Two electrons in a harmonic trap with a barrier, in one dimension

Two electrons (ħ = m = 1) move in the continuum on the whole line, in the potential v(x) = 0.25x² + 2 exp(−(x − 0.25)²). They have the softened Coulomb repulsion w(r) = 0.5/√(r² + 0.25). E is the lowest singlet, and E′ the lowest triplet.

Bounds, including those on orbital energies and Onsager's cost, are rounded outwards (lower ones down, upper ones up). Tabulated gaps come from the printed numbers.

Cutting the line at ±6 with Neumann conditions can only lower E, and v ≥ 9.000 outside. With one or two electrons out there, their repulsion dropped and the rest bounded as below, the energy is at least 1.208 + 9.000 = 10.208 or 2 × 9.000 = 18.000. So a lower bound for |x| < 6 holds on the whole line, up to 10.208.

Inside the cuts, orbitals 1 to 4 have energies of at least 1.208, 1.597, 2.307, 2.873. Dropping w gives E ≥ 2 × 1.208 = 2.416.

Onsager: w is positive definite, so the two electrons with countercharges 0.9 and 0.5 at −1.5 and 1 have energy ≥ 0, self-terms included. In place of their repulsion, v gains 0.9w(|x + 1.5|) + 0.5w(|x − 1|), at a cost of ½(2 + 0.9² + 0.5²)w(0) + 0.45w(2.5) ≤ 1.619. The new levels inside the cuts give E ≥ 2 × 1.918 − 1.619 = 2.217, worse than dropping w.

A preliminary trial state gives E ≤ 2.91. Bazley's inequality w ≥ P[P(w + c)⁻¹P]⁻¹P − c holds for any projection P and shift c > 0. If P keeps the orbital products with energy under the cutoff 2.91 + c, all others stay at or above 2.91, and a finite matrix gives the bound. For the orbitals (1,1) alone, ⟨w⟩ ≈ 0.594 would become 1/0.9709 − 0.5 ≈ 0.530 at c = 0.5. The cutoff 3.41 keeps (1,1), (1,2) and (2,2), where 1/(w + 0.5) ≈ [[0.971, −0.128, −0.052], [−0.128, 1.360, 0.144], [−0.052, 0.144, 1.008]]. From unrounded entries and orbital energies, H becomes [[2.962, 0.094, 0.040], [0.094, 3.061, −0.103], [0.040, −0.103, 3.703]], which gives 2.895. The best trial state's main configurations in the first eight orbitals have these uncertified weights.
orbitals | energy | in that matrix's lowest state | in the best trial state
(1,1) | 2 × 1.208 = 2.416 | 0.6939 | 0.6289
(1,2) | 1.208 + 1.597 = 2.805 | 0.2938 | 0.3485
(2,2) | 2 × 1.597 = 3.194 | 0.0123 | 0.0144
(1,3) | 1.208 + 2.307 = 3.515 | left out | 0.0046
(2,3) | 1.597 + 2.307 = 3.904 | left out | 0.0013
(3,3) | 2 × 2.307 = 4.614 | left out | 0.0012
(1,4) | 1.208 + 2.873 = 4.081 | left out | 0.0005
all others | – | under 0.0005 | 0.0006

Rayleigh–Ritz with walls at ±6 gives upper bounds, and gaps are relative to w's effect, 0.491.
c | cutoff | Neumann states | lower | upper | gap | time
0.5 | 3.41 | 3 | 2.895 | 2.921 | 5.3% | 30 ms
2 | 4.91 | 9 | 2.9059 | 2.9089 | 0.61% | 40 ms
5 | 7.91 | 29 | 2.90716 | 2.90768 | 0.11% | 40 ms
10 | 12.91 | 80 | 2.907321 | 2.907409 | 0.018% | 50 ms
30 | 32.91 | 323 | 2.9073473 | 2.9073512 | 0.00079% | 0.15 s
At the fixed cutoff 12.91, c = 0.5 gives 2.906511, c = 5 gives 2.907241, c = 10 gives 2.907321 and c = 11 gives only the omitted states' 12.91 − 11 = 1.91. Altogether 2.9073473 ≤ E ≤ 2.9073512. Even without w, the enclosures of the orbital energies would leave a gap of 1.3×10⁻⁶.

The same method encloses the other state.
state | bound without w (inside the cuts) | main orbitals and weight | lower | upper | minus E
lowest triplet | 2.805 | (1,2), over 99% | 2.9922837 | 2.9922909 | [0.0849325, 0.0849436]

Other repulsions give:
w | E | E′ − E
0.05/√(r² + 0.25) | [2.47639, 2.47640] | [0.34884, 0.34886]
0.125/√(r² + 0.25) | [2.56222, 2.56223] | [0.29144, 0.29146]
0.25/√(r² + 0.25) | [2.69632, 2.69633] | [0.20416, 0.20418]
0.75/√(r² + 0.25) | [3.04226, 3.04228] | [0.03960, 0.03963]